Searching for the best lower bound from a fixed number of operators: one C=O bond of propadienone with its C3–O bond stretched to 1.35 Å

Propadienone (C₃H₂O, SMILES C=C=C=O, with its heavy atoms numbered from the left), with its C3–O bond stretched from 1.17 to 1.35 Å. We keep 4 electrons in 4 localized RHF/6-31G* orbitals, and freeze the other 24. Filled in the mean field: 1 = σ(C3–O), 2 = π(C3–O). Empty: 3 = π*(C3–O), 4 = σ*(C3–O).

Let a_p and b_p remove an up and a down electron from orbital p, and E_pq = a_p†a_q + b_p†b_q. Then H = Σ h_pq E_pq + ½ Σ (pq|rs) (E_pq E_rs − δ_qr E_ps) is defined by these rounded integrals, with h_pq = h_qp and (pq|rs) = (qp|rs) = (rs|pq). Any others are set to zero. That can drop small repulsion integrals, apart from their mean field, which we add to h. With that and the rounding, this H is only a model of the active space. Energies are in millihartree.
h11 = −2994, h22 = −2217, h33 = −1595, h44 = −1818, h14 = 262, h23 = 222
(11|11) = 819, (11|22) = 596, (11|33) = 527, (11|44) = 737, (22|22) = 600, (22|33) = 458, (22|44) = 580, (33|33) = 531, (33|44) = 529, (44|44) = 717
(12|12) = 62, (13|13) = 28, (14|14) = 187, (23|23) = 123, (24|24) = 32, (34|34) = 43
(11|14) = −62, (11|23) = −47, (22|14) = −107, (22|23) = −121, (33|14) = 38, (33|23) = 30, (44|14) = −67, (44|23) = −54
(12|13) = 8, (12|24) = −13, (12|34) = 43, (13|24) = 25, (13|34) = 20, (14|23) = 118, (24|34) = 2

E₀ is the lowest energy of this finite-basis H for 4 electrons with total spin 0. ⟨H⟩ is linear in the moments γ_pq = ⟨E_pq⟩ and Γ(pq|rs) = ⟨E_pq E_rs⟩ − δ_qr γ_ps, the spin-free one- and two-electron reduced density matrices (RDMs). As H is real, we can take the state to be real, with γ_pq = γ_qp and Γ(pq|rs) = Γ(rs|pq) = Γ(qp|sr). Minimizing ⟨H⟩ over all values of the moments that meet a chosen set of necessary conditions is a semidefinite program, and gives a lower bound (the variational 2-RDM method, or bootstrap).

Our operators are the excitations E_pq, the triplet excitations M_pq = √6 b_p†a_q, the singlet pairs S_pq = b_q a_p + b_p a_q, the triplet pairs T_pq = √6 a_q a_p, the hole pairs S† and T†, and c_p = √2 a_p and c†. The square roots only clear fractions. Averaging a state over all directions of its spin leaves γ and Γ unchanged, so we always do so, for trial states too. Then γ and Γ determine the averages of our operators' products, through ⟨a_p†a_q⟩ = γ_pq/2, ⟨a_p†b_r†b_s a_q⟩ = [2Γ(pq|rs) + Γ(ps|rq)]/6 and ⟨a_p†a_r†a_s a_q⟩ = [Γ(pq|rs) − Γ(ps|rq)]/6, and the same with a and b exchanged.

The N-representability conditions that we impose are:
- Sum rules, two for the number of electrons and one for the total spin: Σ γ_pp = 4, Σ_r Γ(pq|rr) = 3γ_pq and Σ_r Γ(pr|rq) = 0.
- The square O†O has ⟨O†O⟩ ≥ 0 for every real combination O of the operators in a chosen basis, so that their moment matrix ⟨A†B⟩ is positive semidefinite. It has a block for each type of operator, and the constant 1 counts as type E. Complete blocks give the P (S, T), Q (S†, T†) and G (E, M) conditions.

For a cubic operator O, the three-body terms cancel in the anticommutator {O†, O} = O†O + OO†, which we take as its square. So ⟨{O†, O}⟩ ≥ 0 is one more condition on the same moments (Erdahl). Cubic operators in the basis get blocks of their own, with entries ⟨{A†, B}⟩. The blocks Ec and Ma hold the products E_pq c_r (spin 1/2) and M_pq a_r (spin 3/2), and if complete they give the T2 condition. Sc and Ta hold S_pq c_r (spin 1/2) and T_pq a_r (spin 3/2), and give T1. Not all are independent, as S_pq c_r + S_qr c_p + S_rp c_q = 0.

This H is small enough to diagonalize, so we do that first. To make a trial state, we take the main kets of the exact lowest state, and optimize and round their amplitudes. This trial state, which we don't normalize, gives an upper bound. In its kets, pq creates the singlet pair a_p†b_q† + a_q†b_p†, and pp creates a_p†b_p†.
ψ = 500|11 22⟩ − 65|11 33⟩ − 37|22 44⟩ + 31|11 23⟩ − 20|14 23⟩ + 13|12 34⟩ − 12|11 44⟩ + 8|33 44⟩ + 7|14 33⟩ − 6|22 33⟩ − 5|14 22⟩
Its energy is U ≈ −6798.425, and its correlation energy, counted from its first ket, is 55. The orbitals hold 1.98, 1.95, 0.05 and 0.03 electrons, each rounded separately. By the gap we mean U minus the lower bound, and by a gain or loss a rise or fall of the lower bound. We also use E₀ to judge our progress and decide when to stop.

We start with every linear and quadratic operator in the basis. The bound is then −6799.843.

We may add 10 operators, and want the smallest gap. We first choose them greedily. At each step we look for single operators or small groups that would rule out the current minimizer, and shortlist them, mainly by cheap estimates that use ψ. We try each candidate by solving again, and keep the one that raises the bound most per operator. Those that we show or work through are picked afterwards: the winner, and a sample that favours large gains and violations. Choices are made before rounding, and ties or very near ties are broken arbitrarily. Gains, losses and computed bounds follow from the rounded gaps, so a very small gain or loss shows as zero. Moments, matrix entries, weights and other diagnostics are each rounded from unrounded values, so they can disagree in the last digits, or show as zero when small. Numbers are computed in floating point unless they are called proved. Proved bounds are rounded outwards, and the windows between them come from the printed numbers, as do percentages. By the minimizer we mean the optimal moments, taken near their analytic centre if they aren't unique.

The dual solution is a certificate: it writes ⟨H⟩ as the bound plus nonnegative terms, such as weighted squares. A term's slack is its value in ψ, so the slacks add up to the gap and show where the bound, or ψ, falls short. In a tight certificate, an operator's square can therefore have a large weight only if the operator nearly annihilates ψ. A certificate's split into squares isn't unique, so squares that we quote in different places can come from different splits. If a square averages to −v at the minimizer, forcing it up to zero should raise the bound by about kv²/2, where k is its stiffness. A new operator often gains more than that, since it allows other squares too. One extra solve gives the stiffness of every square: 1/k = gᵀ(∇²Φ)⁻¹g, where g is the gradient of that average with respect to the independent moments, and Φ = −μ Σ log det is the interior-point solver's barrier, summed over the blocks and scalar inequalities, at the central path's point with μ = gap/200.

Step 1. The gap is 1.418. We try 22 candidates, and show 6.
Terms with most slack, taking at most one from each block: the square of E14 + 0.58 E23 + 0.21 E33 + 0.17 E32 + … with weight 396 has 0.61.
add | lowest eigenvector of the enlarged matrix | eigenvalue −v | eigenvector's square in ψ | k | kv²/2 | gain
M21a2, M31a2, M31a3, M32a4, M33a4 | 0.6 M32a4 − 0.5 M21a2 − 0.5 M33a4 + 0.4 M31a3 + … | −0.011 | 0.0008 | 3300 | 0.20 | 0.380
M23a4, M42a3 | M42a3 + 0.023 M23a4 | −0.0027 | 0.00079 | 22000 | 0.080 | 0.065
M31a3, M32a4, M33a4 | 0.7 M33a4 − 0.6 M32a4 − 0.5 M31a3 | −0.0073 | 0.0031 | 2800 | 0.075 | 0.083
S11c4, S22c4, S23c4, S24c3, S33c1 | 0.6 S23c4 + 0.5 S11c4 − 0.4 S22c4 − 0.4 S24c3 + … | −0.013 | 0.0024 | 2000 | 0.17 | 0.244
S11c4, S22c4, S23c4, S33c1 | 0.7 S23c4 + 0.6 S11c4 − 0.4 S22c4 − 0.3 S33c1 | −0.011 | 0.0017 | 2800 | 0.17 | 0.205
S11c4, S22c4, S24c3 | 0.8 S11c4 − 0.6 S24c3 − 0.2 S22c4 | −0.0060 | 0.00009 | 10000 | 0.18 | 0.177
We keep M21a2, M31a2, M31a3, M32a4 and M33a4. To see why M21a2 and M31a2 go together, note that M21a2|11 23⟩ = −M31a2|11 22⟩. These kets have amplitudes 31 and 500 in ψ, so they cancel in M21a2 + 0.062 M31a2. Its square averages to 0.018 in ψ, against 0.040 for M21a2 alone. The new certificate has M31a2 in the square of M21a2 − 0.47 M32a4 + 0.25 M33a4 + 0.06 M31a2 + …, with weight 68, and its cross terms with M31a2 supply −16 of the coefficient −94 of Γ(11|23) in ⟨H⟩.

Step 2. The gap is 1.038. We try 23 candidates, and show 9.
Terms with most slack: the square of E14 + 0.38 E23 + 0.15 E32 + 0.14 E33 + … with weight 531 has 0.50.
(a) The minimizer has γ44 = 0.0267 (0.0253 in ψ). For A = S44c1 and B = S33c1,
⟨{A†, A}⟩ = 8 − 4γ11 − 8γ44 + 4Γ(11|44) + 4Γ(44|44) = −0.0001
⟨{A†, B}⟩ = 4Γ(34|34) = 0.029, ⟨{B†, B}⟩ = 8 − 4γ11 − 8γ33 + 4Γ(11|33) + 4Γ(33|33) = 0.18
So O = A − 0.2B has ⟨{O†, O}⟩ = −0.0045, against 0.00018 in ψ.
Adding S33c1 and S44c1 would give the enlarged matrix the lowest eigenvalue −0.0047, whose eigenvector's square has stiffness 14000, which suggests a gain of 0.15. They gain 0.140, and separately they gain 0.000 and 0.001.
(b) The minimizer has Γ(11|33) = 0.0953 (0.0929 in ψ). For A = M12a3, B = M33a4 and C = M32a4,
⟨{A†, A}⟩ = 3γ11 − 2Γ(11|22) − 2Γ(11|33) − Γ(12|21) − Γ(13|31) + Γ(22|33) − Γ(23|32) = 0.0002
⟨{A†, B}⟩ = Γ(12|43) + 2Γ(13|42) = −0.0099, ⟨{B†, B}⟩ = 3γ33 − 3Γ(33|33) − Γ(33|44) − 2Γ(34|43) = 0.041
⟨{A†, C}⟩ = −3Γ(13|43) = 0.000, ⟨{B†, C}⟩ = −3Γ(23|33) + Γ(23|44) − Γ(24|43) = 0.052, ⟨{C†, C}⟩ = 3γ33 − 2Γ(22|33) + Γ(22|44) − Γ(23|32) − Γ(24|42) − 2Γ(33|44) − Γ(34|43) = 0.13
So O = A + 0.4B − 0.1C has ⟨{O†, O}⟩ = −0.0040, against 0.0017 in ψ.
Adding M12a3 would give eigenvalue −0.0047 and stiffness 7400, so we expect 0.082. It gains 0.109.
(c) The minimizer has Γ(33|44) = 0.0171 (0.0144 in ψ) and Γ(22|44) = 0.0357 (0.0340 in ψ). For A = M42a3 and B = M32a4,
⟨{A†, A}⟩ = 3γ44 + Γ(22|33) − 2Γ(22|44) − Γ(23|32) − Γ(24|42) − 2Γ(33|44) − Γ(34|43) = −0.0001
⟨{A†, B}⟩ = −3Γ(34|34) = −0.022, ⟨{B†, B}⟩ = 3γ33 − 2Γ(22|33) + Γ(22|44) − Γ(23|32) − Γ(24|42) − 2Γ(33|44) − Γ(34|43) = 0.13
So O = A + 0.2B has ⟨{O†, O}⟩ = −0.0037, against 0.00014 in ψ.
Adding M42a3 would give eigenvalue −0.0045 and stiffness 12000, so we expect 0.12. It gains 0.226.
Gains from other candidates: M11a3 and M21a4 → 0.149; M23a4 → 0.028; S22c1 and S44c1 → 0.050; S22c3 → 0.002; S23c4, S33c4 and S44c1 → 0.194; S23c4 and S44c1 → 0.058.
We keep M42a3, which takes two electrons from π(C3–O) and π*(C3–O) and puts one into σ*(C3–O). Since M42a3 takes an electron from the nearly empty π*(C3–O), and its adjoint takes an electron from the nearly empty σ*(C3–O), both nearly annihilate ψ, and its square averages to only 0.0041 there. The new certificate has M42a3 in the square of M42a3 + 0.2 M21a2 + 0.11 M32a4 + 0.009 M31a3 + …, with weight 145, and its cross terms with M42a3 supply 51 of the coefficient 86 of Γ(12|43) in ⟨H⟩.

Step 3. The gap is 0.812. We try 14 candidates, and show 6.
Slack in each block or other part of the certificate, leaving out any that rounds to zero: E 0.56, M 0.07, S 0.06, S† 0.02, T 0.02, T† 0.02, Ma 0.06.
(a) The minimizer has γ44 = 0.0267 (0.0253 in ψ) and Γ(13|31) = −0.0537 (−0.0524 in ψ; coefficient 28 in ⟨H⟩, counting every term with this moment). For A = S34c1 and B = S14c3,
⟨{A†, A}⟩ = 4 − 2γ11 − 2γ33 − 2γ44 + Γ(11|33) + Γ(11|44) + 2Γ(33|44) + 2Γ(34|43) = 0.03283
⟨{A†, B}⟩ = −2 + γ11 + γ33 + γ44 − Γ(11|44) + Γ(13|31) − Γ(14|41) − Γ(33|44) − Γ(34|43) = −0.04014, ⟨{B†, B}⟩ = 4 − 2γ11 − 2γ33 − 2γ44 + Γ(11|33) + 2Γ(11|44) + 2Γ(14|41) + Γ(33|44) = 0.0483
So O = A + 0.8B has ⟨{O†, O}⟩ = −0.00048, against 0.00040 in ψ.
Adding S14c3 and S34c1 would give eigenvalue −0.00032 and stiffness 170000, so we expect 0.009. They gain 0.011, though neither helps alone.
(b) The minimizer has Γ(14|32) = 0.0413 (0.0390 in ψ; coefficient 236 in ⟨H⟩) and Γ(33|33) = 0.0350 (0.0339 in ψ). For A = M31a3, B = M32a4, C = M31a2 and D = M23a4,
⟨{A†, A}⟩ = 3γ33 − Γ(11|33) − 2Γ(13|31) − 3Γ(33|33) = 0.07296
⟨{A†, B}⟩ = Γ(12|34) − Γ(14|32) = −0.07695, ⟨{B†, B}⟩ = 3γ33 − 2Γ(22|33) + Γ(22|44) − Γ(23|32) − Γ(24|42) − 2Γ(33|44) − Γ(34|43) = 0.13465
⟨{A†, C}⟩ = Γ(11|23) − Γ(12|31) − 3Γ(23|33) = 0.3680, ⟨{B†, C}⟩ = Γ(12|24) + Γ(13|34) − Γ(14|22) + 2Γ(14|33) = 0.0390, ⟨{C†, C}⟩ = 3γ33 + Γ(11|22) − 2Γ(11|33) − Γ(12|21) − Γ(13|31) − 2Γ(22|33) − Γ(23|32) = 5.74
⟨{A†, D}⟩ = Γ(13|24) + 2Γ(14|23) = −0.3888, ⟨{B†, D}⟩ = −3Γ(23|23) = 0.7694, ⟨{C†, D}⟩ = 0, ⟨{D†, D}⟩ = 3γ22 − 2Γ(22|33) − 2Γ(22|44) − Γ(23|32) − Γ(24|42) + Γ(33|44) − Γ(34|43) = 5.74
So O = A + 0.9B − 0.07C − 0.05D has ⟨{O†, O}⟩ = −0.00081, against 0.00072 in ψ.
Adding M23a4 would give eigenvalue −0.0013 and stiffness 84000, so we expect 0.071. It gains 0.093.
Gains from other candidates: M12a3 → 0.052; M22a4 → 0.029; S13c4 and S34c1 → 0.011; S24c1, S33c2 and S44c2 → 0.001.
We keep M23a4, which takes two electrons from π*(C3–O) and σ*(C3–O) and puts one into π(C3–O).

Step 4. The gap is 0.719. We try 11 candidates, and show 8.
(a) The minimizer has γ44 = 0.0267 (0.0253 in ψ). For A = S24c3, B = S11c4 and C = S22c4,
⟨{A†, A}⟩ = 4 − 2γ22 − 2γ33 − 2γ44 + Γ(22|33) + 2Γ(22|44) + 2Γ(24|42) + Γ(33|44) = 0.0086
⟨{A†, B}⟩ = −2Γ(12|13) = −0.00171, ⟨{B†, B}⟩ = 8 − 8γ11 − 4γ44 + 4Γ(11|11) + 4Γ(11|44) = 0.0072
⟨{A†, C}⟩ = 2γ23 − 2Γ(22|23) + 2Γ(24|43) = −0.0335, ⟨{B†, C}⟩ = 4Γ(12|12) = 0.0272, ⟨{C†, C}⟩ = 8 − 8γ22 − 4γ44 + 4Γ(22|22) + 4Γ(22|44) = 0.177
So O = A − 0.9B + 0.3C has ⟨{O†, O}⟩ = −0.0013, against 0.00025 in ψ.
Adding S11c4, S22c4 and S24c3 would give eigenvalue −0.00079 and stiffness 19000, so we expect 0.006. They gain 0.006, though none of them helps alone.
(b) The minimizer has Γ(14|32) = 0.0410 (0.0390 in ψ; coefficient 236 in ⟨H⟩) and Γ(33|33) = 0.0345 (0.0339 in ψ). For A = M33a4, B = M21a3, C = M23a4 and D = M31a2,
⟨{A†, A}⟩ = 3γ33 − 3Γ(33|33) − Γ(33|44) − 2Γ(34|43) = 0.04152
⟨{A†, B}⟩ = Γ(12|34) + 2Γ(14|32) = 0.04650, ⟨{B†, B}⟩ = 3γ22 − 2Γ(11|22) + Γ(11|33) − Γ(12|21) − Γ(13|31) − 2Γ(22|33) − Γ(23|32) = 0.1328
⟨{A†, C}⟩ = 3γ23 − 3Γ(23|33) − 2Γ(23|44) − Γ(24|43) = 0.3653, ⟨{B†, C}⟩ = Γ(12|24) + Γ(13|34) + 2Γ(14|22) − Γ(14|33) = −0.0397, ⟨{C†, C}⟩ = 3γ22 − 2Γ(22|33) − 2Γ(22|44) − Γ(23|32) − Γ(24|42) + Γ(33|44) − Γ(34|43) = 5.74
⟨{A†, D}⟩ = Γ(13|24) − Γ(14|23) = 0.244, ⟨{B†, D}⟩ = −3Γ(23|23) = 0.761, ⟨{C†, D}⟩ = 0, ⟨{D†, D}⟩ = 3γ33 + Γ(11|22) − 2Γ(11|33) − Γ(12|21) − Γ(13|31) − 2Γ(22|33) − Γ(23|32) = 5.74
So O = A − 0.52B − 0.07C + 0.03D has ⟨{O†, O}⟩ = −0.00077, against 0.00028 in ψ.
Adding M21a3 would give eigenvalue −0.0013 and stiffness 72000, so we expect 0.061. It gains 0.091.
Gains from other candidates: M11a4 → 0.089; M12a3 → 0.036; M22a4 → 0.089; S11c3 and S13c4 → 0.007; S13c4 and S14c3 → 0.024; S14c3 and S34c1 → 0.024.
We keep M21a3, which takes two electrons from σ(C3–O) and π*(C3–O) and puts one into π(C3–O). Since M21a3 takes an electron from the nearly empty π*(C3–O), and its adjoint puts an electron into the nearly full σ(C3–O), both nearly annihilate ψ, and its square averages to only 0.13 there. The new certificate has M21a3 in the square of M33a4 − 0.55 M21a3 + 0.19 M32a4 − 0.17 M21a2 + …, with weight 103, and its cross terms with M21a3 supply −57 of the coefficient −242 of Γ(22|23) in ⟨H⟩.

In tables, O combines the new operators, and perhaps some already in the basis, so that its square has a negative average at the minimizer.

Steps 5 and 6, showing only what we keep:
step | gap | add | O | ⟨{O†, O}⟩ | in ψ | gain
5 | 0.628 | M12a3 | M12a3 − 0.9 M31a3 − 0.8 M32a4 + 0.7 M33a4 + 0.05 M31a2 | −0.0040 | 0.00028 | 0.022
6 | 0.606 | M11a4 | M11a4 − 0.6 M33a4 + 0.04 M23a4 | −0.00030 | 0.00012 | 0.017

With 10 operators added, the bound is −6799.014 and the gap is 0.589.

Later choices can make earlier ones redundant, so we next try swaps. We take out each of the added operators in turn, try up to 20 likely others in its place, and list the best of them. For up to seven rounds we make the best swap, unless it gains very little. After the first round, a table may show only the best swap and a random sample of the others.

Swap 1. The gap is 0.589.
Terms with most slack: the square of E14 + 0.29 E23 + 0.14 E32 + 0.15 + … with weight 570 has 0.44.
take out | gap without it | put in | gap then
M11a4 | 0.606 | M22a4 | 0.589
M12a3 | 0.621 | – | –
M21a2 | 0.624 | M41a4 | 0.589
M21a3 | 0.598 | – | –
M23a4 | 0.630 | – | –
M31a2 | 0.603 | – | –
M31a3 | 0.598 | M41a4 | 0.589
M32a4 | 0.622 | – | –
M33a4 | 0.615 | M22a4 | 0.589
M42a3 | 0.609 | – | –
These swaps would gain very little, if anything, so we stop.

A greedy search favours the blocks that it has already opened. So for each block that lacks more than 4 operators at the start, we also try filling it first, and using the others only once it stops gaining. In both stages we undo any last steps that gain little per operator. These are the operators picked, with the gap after each:
Block Ec first: E42c2 and E42c3 → 1.392; E24c3 → 1.296; E12c2 → 1.197; E43c2 → 1.164; E44c1 → 1.129; E41c4 → 0.989; E31c3 → 0.941; E13c3 → 0.888; E43c3 → 0.865.
Block Ma first: we end with the same operators as the greedy search.
Block Sc first: S22c3 and S24c1 → 1.284; S14c3 → 1.202; S12c4 → 1.156; S44c3 → 1.083; S13c4 → 1.038; S11c3 → 0.998; S44c2 → 0.840; S33c2 → 0.820; S11c2 → 0.804.
We also try a beam search, with a tighter shortlist. It extends each basis by only its most promising candidates, and keeps the best four such bases of each size, counting those with equal gaps as one. It picks these, with the gap after each: S11c4, S22c4 and S24c3 → 1.241; S22c1 and S23c1 → 0.915; S12c3 → 0.680; S33c1 → 0.652; S33c4 → 0.623; S44c1 → 0.596; S23c4 → 0.589.

We can also work downwards, by completing blocks and then repeatedly dropping the new operators that the certificate needs least, until few enough are left:
blocks completed | new operators | gap with them all | left after pruning | gap
Ec | 64 | 0.073 | E11c4, E12c3, E14c1, E24c2, E31c2, E31c3, E33c1, E34c2, E34c3, E44c4 | 1.381
Ma | 24 | 0.552 | M12a4, M21a2, M31a2, M32a4, M33a4, M41a2, M41a3, M41a4, M42a3, M42a4 | 0.812
Sc | 24 | 0.552 | S11c3, S14c3, S22c1, S22c4, S24c3, S33c1, S33c4, S34c1, S34c2, S44c1 | 0.661
all | 116 | 0.067 | E11c2, E22c3, E23c2, E24c1, E32c2, E32c3, E33c2, E33c3, E41c2, E42c1 | 1.218

The greedy choice is still the best that we kept, with a gap of 0.589.

Completing every cubic block would leave a gap of 0.067.

The sum-of-squares certificate for the conditions that we chose, rounded to rational numbers and verified in exact arithmetic, proves E₀ ≥ −6799.015. These are some of its main squares:
weight | operator | slack
570 | E14 + 0.29 E23 + 0.14 E32 + 0.15 + … | 0.44
76 | S33 + 0.96 S44 + 0.23 S23 + 0.14 S22 + … | 0.02
143 | M11a4 − 0.33 M21a3 − 0.12 M32a4 + 0.11 M12a3 + … | 0.003
102 | M21a2 − 0.66 M42a3 + 0.4 M31a3 − 0.3 M32a4 + … | 0.004
87 | M12a3 + 0.88 M33a4 − 0.28 M42a3 − 0.14 M21a3 + … | 0.003
19 | M42a3 + 0.85 M32a4 + 0.77 M31a3 − 0.19 M33a4 + … | 0.001
Note that S33|11 33⟩ = S22|11 22⟩. These kets have amplitudes −65 and 500 in ψ, so they cancel in S33 + 0.13 S22. Its square averages to 0.0020 in ψ, against 0.068 for S33 alone.

With the trial state, we have proved −6799.015 ≤ E₀ ≤ −6798.425, a window of 0.590, or 1.1% of ψ's correlation energy. Our earlier diagonalization gave E₀ ≈ −6798.438, so the lower bound is off by 0.577 and the upper by 0.013.